Free energy of a mixed-spin Heisenberg cluster of seven sites

Quantum spins a, c of size 2 and b, d, e, f, g of size 1/2 have H = ΣJ S·S′ = a·b + a·c + a·e + a·f + b·e + c·d + c·f + c·g + d·g + f·g. With ħ and Boltzmann's constant 1, bound F = −T ln Z at T = 3.

Bounds are rounded outwards (lower ones down, upper ones up), and the gaps between them come from the printed numbers.

There are 5² × 2⁵ = 800 states. With X = S(S + 1) = 6 and 3/4, the means mₙ of Hⁿ over them are m₁ = 0, m₂ = ΣJ²XX′/3 = (6×(3/4)×6 + 6² + 3×(3/4)²)/3 = 345/16 and, with four triangles, abe, acf, cdg and cfg, m₃ = (2/3)ΣΠ(JX) − ΣJ³XX′/6 = (2/3)(3×27/8 + 27) − (1035/16)/6 = 447/32. Exact integer traces give the next ones as 1429581/1280, 484041/256, 1639852533/20480, 9270701181/40960.

Adding angular momenta, (a·b + a·e + b·e) ≥ −11/4, (a·c + a·f + c·f) ≥ −6, d·(c + g) ≥ −7/4 and g·(c + f) ≥ −7/4, so H ≥ −49/4. Parallel spins give the ceiling 43/4.

Z/800 is the mean over the spectrum of φ(x) = exp(−(1/3)x), whose derivatives alternate in sign. A Gauss, Radau or Lobatto rule replaces the spectrum by a few weighted nodes with the same first K moments. It fixes none, one or both of those two ends as nodes, and the others are the roots of an orthogonal polynomial. By Hermite's remainder it overestimates Z if it has a node at −49/4, and otherwise underestimates it.
K = 2: Radau gives (345/2746) φ(−49/4) + 0.8744 φ(345/196) ≈ 7.456 + 0.486, so F ≥ −26.271.
   Radau gives 0.8428 φ(−345/172) + (345/2194) φ(43/4) ≈ 1.645 + 0.004, so F ≤ −21.554.
K = 3: Lobatto gives 0.0626353 φ(−49/4) + 0.8334 φ(−0.4205) + 0.1040 φ(43/4) ≈ 3.7170 + 0.9588 + 0.0029, so F ≥ −24.683.
   Gauss, from the roots of 1840x² − 1192x − 39675, gives 0.53479 φ(−4.3309) + 0.4652 φ(4.979) ≈ 2.2654 + 0.0885, so F ≤ −22.622.
K = 4: Radau, from the roots of x² − 3.32472x − 16.8506, gives 0.027089 φ(−49/4) + 0.63158 φ(−2.7664) + 0.34133 φ(6.0911) ≈ 1.608 + 1.588 + 0.045, so F ≥ −23.582.
   Radau, from the roots of x² + 3.03460x − 14.1762, gives 0.3688 φ(−5.577) + 0.57605 φ(2.5421) + 0.05512 φ(43/4) ≈ 2.3667 + 0.2469 + 0.0015, so F ≤ −22.937.
K = 5: Lobatto, from the roots of x² + 0.6009x − 15.20, gives 0.014143 φ(−49/4) + 0.47187 φ(−4.2107) + 0.4713 φ(3.610) + 0.04268 φ(43/4) ≈ 0.8393 + 1.9204 + 0.1415 + 0.0012, so F ≥ −23.251.
   Gauss, from the roots of x³ − 1.34717x² − 50.9237x + 15.0796, gives 0.23904 φ(−6.6507) + 0.57662 φ(0.29433) + 0.18434 φ(7.7035) ≈ 2.194 + 0.523 + 0.014, so F ≤ −23.067.
K = 6: Radau, from the roots of x³ − 4.5059x² − 40.422x + 68.306, gives 0.007629 φ(−49/4) + 0.33887 φ(−5.3761) + 0.5187 φ(1.519) + 0.1348 φ(8.363) ≈ 0.4527 + 2.0338 + 0.3126 + 0.0083, so F ≥ −23.151.
   Radau, from the roots of x³ + 3.748x² − 35.46x − 57.15, gives 0.1559 φ(−7.471) + 0.50829 φ(−1.4725) + 0.3054 φ(5.195) + 0.03042 φ(43/4) ≈ 1.881 + 0.830 + 0.054 + 0.001, so F ≤ −23.106.

Twenty traces took 0.3 s. Gaps are relative to −T ln 800 − F, which is 3.07 at the last row's midpoint, and K = 11 is skipped.
K | F ≥ | F ≤ | gap
6 | −23.151 | −23.106 | 1.5%
7 | −23.1254 | −23.1161 | 0.30%
8 | −23.1207 | −23.1188 | 0.062%
9 | −23.11953 | −23.11922 | 0.010%
10 | −23.119379 | −23.119326 | 0.0017%
12 | −23.1193424 | −23.1193413 | 3.6×10⁻⁵%
For the lower bound at K = 6, the bond-by-bond floor −69/4 gives −23.200, and the floor −10.64 from a certified diagonalization gives −23.139.

The susceptibility has χT = tr M²e^(−H/T)/Z, with M = ΣSᶻ. The same rules bound that trace, on the spectrum weighted by M², and it is divided by the opposite bound on Z. The mean of M² over all states is ΣX/3 = 21/4, that of M²H is (2/9)ΣJXX′ = 115/8, and higher powers of H give 8997/64, 275041/320, 8980973/1024, 715394281/10240. With K = 12:
T | F ≥ | F ≤ | χT ≥ | χT ≤
12 | −81.092 | −81.091 | 4.157 | 4.158
6 | −41.796 | −41.795 | 3.297 | 3.298
3 | −23.120 | −23.119 | 2.184 | 2.185
3/2 | −14.985 | −14.983 | 1.235 | 1.237
3/4 | −12.02 | −11.91 | 0.55 | 0.83